Three-index conditions on a few orbitals: TcO₄⁻, (10e, 10o)

The model geometry is Td, with these bond lengths in Å: each Tc–O 1.72. H is the Coulomb Hamiltonian of 10 electrons in the 10 natural orbitals of a ¹A₁ CASSCF/def2-SVP (core potential on Tc) solution, with 19 inner orbitals (8 a₁, 1 a₂, 5 b₁, 5 b₂) kept full. This finite model is defined by its integrals in double precision, and its lower bounds say nothing about the continuum.

Orbitals (C2v labels; main atomic weights; outer means beyond the valence shells):
1 (a₁): π(Tc–O3, Tc–O4); O3/O4 2p 72%, Tc 4d 24%
2 (a₁): σ(Tc–O3, Tc–O4); O3/O4 2p 79%, Tc 4d 18%
3 (b₁): σ(Tc–O3, Tc–O4); O3/O4 2p 66%, Tc 4d 32%
4 (b₂): nonbonding; O3/O4 2p 88%
5 (a₂): π(Tc–O3, Tc–O4); O3/O4 2p 70%, Tc 4d 24%
6 (a₂): π*(Tc–O); Tc 4d 51%, O3/O4 2p 28%
7 (b₁): σ*(Tc–O3, Tc–O4); Tc 4d 47%, O3/O4 2p 33%, non-valence 10%
8 (a₁): mixed; Tc 4d 46%, O3/O4 2p 27%, non-valence 13%
9 (b₂): partly outer
10 (a₁): π*(Tc–O); Tc 4d 42%, O1/O2 2p 16%, non-valence 26%

The determinant Φ with occupations |2222200000⟩ lies at −379.1998 hartree. E is H's lowest singlet eigenvalue, in millihartree (mEh) from there, and −E will be called the correlation energy. On which orbitals must T1 and T2′ be imposed to mend the DQG lower bound?

Energy bounds are rounded outwards (lower ones down, upper ones up). The gaps and percentages that follow come from the printed numbers.

⟨H⟩ is linear in the one- and two-electron density matrices (the moments), so its minimum under conditions that every state obeys is a lower bound, here certified in interval arithmetic. The minimizing moments are called the optimum. With annihilators a, occupations n = a†a and their total N, ⟨B†B⟩ ≥ 0 for any linear combination B of monomials aa (D), a†a† (Q) or a†a (G). For aaa (T1) or a†aa (T2), the three-electron terms cancel in ⟨B†B + BB†⟩ ≥ 0. T2′ is ⟨B†B + CC†⟩ ≥ 0, where C is of type a†aa and B adds single annihilators to it. The moments are spin-invariant, and obey the sum rules ⟨X(N − 10)⟩ = ⟨XS_z⟩ = 0 for X = 1 or a†a.

Full CI (4,956 ¹A₁ functions) gives a state Ψ with the leading weights |2222200000⟩ 0.880, |2221110010⟩ 0.011, |2121211000⟩ 0.0087, |2112201100⟩ 0.0078, |2212111000⟩ 0.0067, |2222020000⟩ 0.0062 and occupations 1.967, 1.947, 1.946, 1.942, 1.940, 0.079, 0.064, 0.050, 0.039, 0.025. Ψ proves E ≤ −213.403 and is numerically exact, so a lower bound's gap to that is its own slack. DQG gives E ≥ −227.72 in 0.6 s, a gap of 14.317 mEh, or 6.7% of the correlation energy.

Restricted to k orbitals, T1 and T2′ are matrices with one row for each operator, or k(2k² − k + 1) spin-adapted rows. The DQG optimum, with (uncertified) occupations 1.962, 1.941, 1.938, 1.934, 1.931, 0.092, 0.071, 0.056, 0.044, 0.032, violates them by over 10⁻⁵ on 0 of the 45 pairs, 3 of the 120 triples and 29 of the 210 quadruples of orbitals. An eigenvalue is the least value of a condition's mean square over B with coefficients of norm 1. Each line below adds the conditions on one of the most violated sets to DQG, or on all sets of a size at once, as separate matrices.
orbitals | rows | lowest eigenvalue | E ≥ | DQG gap closed
{3,7,8} | 48 | −0.0022 | −227.69 | 0.2%
{5,6,9} | 48 | −0.00056 | −227.72 | 0%
{1,8,10} | 48 | −0.00007 | −227.72 | 0%
{2,3,7,8} | 116 | −0.0051 | −227.59 | 0.9%
{4,5,6,9} | 116 | −0.0033 | −227.60 | 0.8%
{1,2,7,10} | 116 | −0.0029 | −227.60 | 0.8%
{3,7,8,10} | 116 | −0.0026 | −227.68 | 0.3%
all pairs | 630 | – | −227.72 | 0%
all triples | 5760 | – | −227.69 | 0.2%

Now grow the best of those quadruples, 2, 3 [σ(Tc–O3, Tc–O4)], 7 [σ*(Tc–O3, Tc–O4)] and 8 [mixed], by adding each time the orbital that exposes the lowest eigenvalue. The DQG optimum violates T1 on the set. For B = a₈↑a₇↑a₃↑ (braces are anticommutators), {B†, B} = n₃↑n₇↑n₈↑ + (1−n₃↑)(1−n₇↑)(1−n₈↑) = 1 − n₃↑ − n₇↑ − n₈↑ + n₃↑n₇↑ + n₃↑n₈↑ + n₇↑n₈↑ has the mean 0.002 in Ψ, but −0.002 in that optimum.
The DQG optimum violates T2′ on the set. Take B₁ = a†₂↓a₈↑a₃↑, B₂ = a†₂↓a₇↑a₂↑ and B₃ = a†₃↓a₇↑a₃↑.
rounded mean of | Ψ | DQG
{B₁†, B₁} = (1−n₂↓)n₃↑n₈↑ + n₂↓(1−n₃↑)(1−n₈↑) = n₂↓ − n₂↓n₃↑ − n₂↓n₈↑ + n₃↑n₈↑ | 0.0170 | 0.0173
{B₂†, B₂} = n₂↑(1−n₂↓)n₇↑ + (1−n₂↑)n₂↓(1−n₇↑) | 0.0127 | 0.0088
{B₃†, B₃} = n₃↑(1−n₃↓)n₇↑ + (1−n₃↑)n₃↓(1−n₇↑) | 0.0106 | 0.0057
{B₁†, B₂} = [(1−n₂↓) + n₂↓]a†₃↑a†₈↑a₇↑a₂↑ = a†₃↑a†₈↑a₇↑a₂↑ | 0.0119 | 0.0127
{B₁†, B₃} = −[n₃↑ + (1−n₃↑)]a†₃↓a†₈↑a₇↑a₂↓ = −a†₃↓a†₈↑a₇↑a₂↓ | −0.0058 | −0.0063
{B₂†, B₃} = [n₇↑ + (1−n₇↑)]a†₂↑a†₃↓a₃↑a₂↓ = a†₂↑a†₃↓a₃↑a₂↓ | −0.0055 | −0.0020
For B = B₁ − B₂ + B₃, the last column gives ⟨B†B + BB†⟩ = 0.0173 + 0.0088 + 0.0057 − 2×0.0127 − 2×0.0063 + 2×0.0020 = −0.0022, against 0.0159 in Ψ. With 116 rows on {2,3,7,8} (0.5 s), E ≥ −227.59: 0.9% of the DQG gap is closed.

Adding orbital 1, 4, 5, 6, 9 or 10 would expose an eigenvalue of −0.0036, −0.00024, −0.00041, −0.00052, −0.00034 or −0.0018, so 1 [π(Tc–O3, Tc–O4)] is next. The previous optimum violates T1 on the enlarged set. Take B₁ = a₇↑a₂↑a₁↑ and B₂ = a₈↑a₃↑a₂↑.
rounded mean of | Ψ | optimum
{B₁†, B₁} = n₁↑n₂↑n₇↑ + (1−n₁↑)(1−n₂↑)(1−n₇↑) = 1 − n₁↑ − n₂↑ − n₇↑ + n₁↑n₂↑ + n₁↑n₇↑ + n₂↑n₇↑ | 0.0162 | 0.0166
{B₂†, B₂} = n₂↑n₃↑n₈↑ + (1−n₂↑)(1−n₃↑)(1−n₈↑) | 0.0060 | 0.0059
{B₁†, B₂} = −[n₂↑ + (1−n₂↑)]a†₁↑a†₇↑a₈↑a₃↑ = −a†₁↑a†₇↑a₈↑a₃↑ | 0.0088 | 0.0113
In the last column the cross term's size exceeds the Cauchy–Schwarz limit √(0.0166×0.0059) = 0.0099. For B = B₁ − 2B₂, ⟨B†B + BB†⟩ = 0.0166 + 4×0.0059 − 4×0.0113 = −0.0050, against 0.0050 in Ψ.
The previous optimum violates T2′ on the enlarged set. Take B₁ = a†₂↓a₈↑a₃↑, B₂ = a†₁↓a₈↑a₃↑, B₃ = a†₈↓a₈↑a₇↑ and B₄ = a†₃↓a₇↑a₃↑.
rounded mean of | Ψ | optimum
{B₁†, B₁} = (1−n₂↓)n₃↑n₈↑ + n₂↓(1−n₃↑)(1−n₈↑) = n₂↓ − n₂↓n₃↑ − n₂↓n₈↑ + n₃↑n₈↑ | 0.01696 | 0.01973
{B₂†, B₂} = (1−n₁↓)n₃↑n₈↑ + n₁↓(1−n₃↑)(1−n₈↑) | 0.01781 | 0.01762
{B₃†, B₃} = n₇↑n₈↑(1−n₈↓) + (1−n₇↑)(1−n₈↑)n₈↓ | 0.01415 | 0.01396
{B₄†, B₄} = n₃↑(1−n₃↓)n₇↑ + (1−n₃↑)n₃↓(1−n₇↑) | 0.01056 | 0.00961
{B₁†, B₂} = −[n₃↑n₈↑ − (1−n₃↑)(1−n₈↑)]a†₁↓a₂↓ = (1 − n₃↑ − n₈↑)a†₁↓a₂↓ | −0.00120 | −0.00282
{B₁†, B₃} = [n₈↑ + (1−n₈↑)]a†₃↑a†₈↓a₇↑a₂↓ = a†₃↑a†₈↓a₇↑a₂↓ | 0.00611 | 0.00612
{B₁†, B₄} = −[n₃↑ + (1−n₃↑)]a†₃↓a†₈↑a₇↑a₂↓ = −a†₃↓a†₈↑a₇↑a₂↓ | −0.00579 | −0.00713
{B₂†, B₃} = [n₈↑ + (1−n₈↑)]a†₃↑a†₈↓a₇↑a₁↓ = a†₃↑a†₈↓a₇↑a₁↓ | −0.00759 | −0.00927
{B₂†, B₄} = −[n₃↑ + (1−n₃↑)]a†₃↓a†₈↑a₇↑a₁↓ = −a†₃↓a†₈↑a₇↑a₁↓ | 0.00116 | 0.00203
{B₃†, B₄} = −[n₇↑ + (1−n₇↑)]a†₃↓a†₈↑a₈↓a₃↑ = −a†₃↓a†₈↑a₈↓a₃↑ | 0.00427 | 0.00558
For B = B₁ − B₂ − 2B₃ + 2B₄, the last column gives ⟨B†B + BB†⟩ = 0.01973 + 0.01762 + 4×0.01396 + 4×0.00961 + 2×0.00282 − 4×0.00612 − 4×0.00713 − 4×0.00927 − 4×0.00203 − 8×0.00558 = −0.00557, against 0.01925 in Ψ. With 230 rows on {1,2,3,7,8} (0.6 s), E ≥ −227.24: 3.4% of the DQG gap is closed.

Adding orbital 4, 5, 6, 9 or 10 would expose an eigenvalue of −0.00033, −0.0014, −0.00052, −0.0020 or −0.0056, so 10 [π*(Tc–O)] is next. The previous optimum violates T1 on the enlarged set. Take B₁ = a₁₀↑a₇↑a₂↑ and B₂ = a₁₀↑a₇↑a₁↑.
rounded mean of | Ψ | optimum
{B₁†, B₁} = n₂↑n₇↑n₁₀↑ + (1−n₂↑)(1−n₇↑)(1−n₁₀↑) = 1 − n₂↑ − n₇↑ − n₁₀↑ + n₂↑n₇↑ + n₂↑n₁₀↑ + n₇↑n₁₀↑ | 0.0098 | 0.0108
{B₂†, B₂} = n₁↑n₇↑n₁₀↑ + (1−n₁↑)(1−n₇↑)(1−n₁₀↑) | 0.0058 | 0.0056
{B₁†, B₂} = [n₇↑n₁₀↑ − (1−n₇↑)(1−n₁₀↑)]a†₂↑a₁↑ = −(1 − n₇↑ − n₁₀↑)a†₂↑a₁↑ | −0.0068 | −0.0107
In the last column the cross term's size exceeds the Cauchy–Schwarz limit √(0.0108×0.0056) = 0.0078. For B = B₁ + B₂, ⟨B†B + BB†⟩ = 0.0108 + 0.0056 − 2×0.0107 = −0.0050, against 0.0020 in Ψ.
The previous optimum violates T2′ on the enlarged set. Take B₁ = a†₂↓a₈↑a₁↑, B₂ = a†₁↓a₈↑a₁↑ and B₃ = a†₁↓a₁₀↑a₁↑.
rounded mean of | Ψ | optimum
{B₁†, B₁} = n₁↑(1−n₂↓)n₈↑ + (1−n₁↑)n₂↓(1−n₈↑) = n₂↓ − n₁↑n₂↓ + n₁↑n₈↑ − n₂↓n₈↑ | 0.01234 | 0.01325
{B₂†, B₂} = n₁↑(1−n₁↓)n₈↑ + (1−n₁↑)n₁↓(1−n₈↑) | 0.00754 | 0.00674
{B₃†, B₃} = n₁↑(1−n₁↓)n₁₀↑ + (1−n₁↑)n₁↓(1−n₁₀↑) | 0.00633 | 0.00605
{B₁†, B₂} = −[n₁↑n₈↑ − (1−n₁↑)(1−n₈↑)]a†₁↓a₂↓ = (1 − n₁↑ − n₈↑)a†₁↓a₂↓ | −0.00101 | −0.00291
{B₁†, B₃} = −[n₁↑ + (1−n₁↑)]a†₁↓a†₈↑a₁₀↑a₂↓ = −a†₁↓a†₈↑a₁₀↑a₂↓ | −0.00120 | −0.00153
{B₂†, B₃} = [n₁↑(1−n₁↓) − (1−n₁↑)n₁↓]a†₈↑a₁₀↑ = (n₁↑ − n₁↓)a†₈↑a₁₀↑ | −0.00535 | −0.00614
For B = B₁ + 3B₂ + 3B₃, the last column gives ⟨B†B + BB†⟩ = 0.01325 + 9×0.00674 + 9×0.00605 − 6×0.00291 − 6×0.00153 − 18×0.00614 = −0.00880, against 0.02761 in Ψ. With 402 rows on {1,2,3,7,8,10} (1.0 s), E ≥ −225.73: 14% of the DQG gap is closed.

Adding orbital 4, 5, 6 or 9 would expose an eigenvalue of −0.0018, −0.0010, −0.0013 or −0.0012, so 4 [nonbonding] is next. With 644 rows on {1,2,3,4,7,8,10} (1.2 s), E ≥ −225.60: 15% of the DQG gap is closed.

Adding orbital 5, 6 or 9 would expose an eigenvalue of −0.0025, −0.0028 or −0.0040, so 9 [partly outer] is next. With 968 rows on {1,2,3,4,7,8,9,10} (2.1 s), E ≥ −224.90: 20% of the DQG gap is closed.

Adding orbital 5 or 6 would expose an eigenvalue of −0.0042 or −0.0049, so 6 [π*(Tc–O)] is next. With 1,386 rows on {1,2,3,4,6,7,8,9,10} (5.4 s), E ≥ −223.34: 31% of the DQG gap is closed.

Orbital 5 [π(Tc–O3, Tc–O4)] comes last. With 1,910 rows on {1,2,3,4,5,6,7,8,9,10} (12 s), E ≥ −215.156: 88% of the DQG gap is closed, and 1.753 mEh (0.82% of the correlation energy) is left.